Glauber dynamics of the Ising antiferromagnet in a field on the honeycomb lattice

Every site of the honeycomb lattice (each site has 3 neighbours) has a spin + or −. A configuration's weight has a factor 1/2 per bond with equal spins and 3 per +. At rate 1 each site is redrawn given the rest. Bound the generator's least nonzero decay rate Δ, for all large periodic systems whose sides are multiples of 6 cells.

All bounds and ranges are rounded outwards (lower limits down, upper ones up). The percentage width comes from the printed bounds.

Dobrushin's bound. A one-site difference between two coupled copies heals at rate 1. It spreads to a neighbour no faster than its influence, the total variation by which it changes that neighbour's law. So Δ ≥ 1 − Σ influence. Throughout, outside neighbours are treated as independent, even if shared or adjacent, which only adds cases. A site's law, as one neighbour (the partner) changes, with one row for each value of its odds:
other neighbours | odds +:− without the partner | P(+) if the partner is +, − | influence
++ | 3:4 | 3/11, 3/5 | 18/55
+− | 3:1 | 3/5, 6/7 | 9/35
−− | 12:1 | 6/7, 24/25 | 18/175
Here 1 − (3·18/55) gives Δ ≥ 1/55.

Pairs. Minus the generator is a sum H of projectors hₓ = 1 − (conditional average over site x), which commute unless adjacent, so H² ≥ H + Σ{h,h′} over bonds. Also {h,h′} ≥ −c(h + h′), with c the two sites' maximal correlation given the rest. The largest distinct values:
their odds without each other | joint weights | c²
3:4, 3:4 | [[9,24], [24,16]] | 432²/(33·40·33·40) = 324/3025
So the largest c equals the largest influence, and this gains nothing on Dobrushin.

The coefficient of h may depend on the other sites, which h leaves alone. An exact check shows {h,h′} + ah + a′h′ ≥ 0 with these a, listed by the site's odds without its partner, for partner +, −:
3:4 → 0.28, 0.37; 12:1 → 0.1, 0.28; 3:1 → 0.24, 0.37
Over its bonds, a site's a add up to 3·0.28 = 0.84 amid +++; 0.37 + 2·0.24 = 0.85 amid ++−; 0.1 + 2·0.37 = 0.84 amid +−−; 3·0.28 = 0.84 amid −−−. The largest possible sum is 0.85, so Δ ≥ 0.15.

Clusters. A semidefinite program shares the products in H² among the bonds and the connected sets of k sites, so that each set's Σb{h,h′} + Σah is ≥ 0 for every boundary. Then Δ ≥ 1 − Σa, summed over the sets that contain a site.
k | shapes | boundary cases | Δ ≥ (each a constant) | Δ ≥ (each a depends on the neighbours) | unknowns in the latter | seconds
2 | 1 | 6 | 0.0181 | 0.174 | 6 | 0.02
3 | 1 | 18 | 0.0824 | 0.195 | 20 | 0.07
4 | 2 | 37 | 0.194 | 0.210 | 36 | 0.5
5 | 2 | 84 | 0.197 | 0.214 | 65 | 5
Without the positive products of non-neighbours, k = 5 gives 0.194.

Upper bound. Δ ≤ ⟨H²⟩/⟨H⟩ for any test function. Take Σεₓuₓ, with u = 1, −1 on +, − and ε alternating in sign. With dₓ = hₓuₓ, the ratio is 1 + 2Σ_bonds Re(ε*ε′)⟨dd′⟩/Σ_sites |ε|²⟨d²⟩. Each average lies between its extremes over all boundary conditions of a surrounding patch:
patch | ⟨d²⟩ | ⟨dd′⟩ | Δ ≤
6 sites (0.01 s) | 0.52 to 0.838 | 0.123 to 0.263 | 0.560
10 sites (0.01 s) | 0.558 to 0.797 | 0.135 to 0.237 | 0.492
14 sites (0.03 s) | 0.613 to 0.783 | 0.148 to 0.206 | 0.433
20 sites (1 s) | 0.667 to 0.774 | 0.161 to 0.2 | 0.376
Per cell, the last is 1 + (−6·0.161)/(2·0.774). So 0.214 ≤ Δ ≤ 0.376, a width of 43% of the upper bound.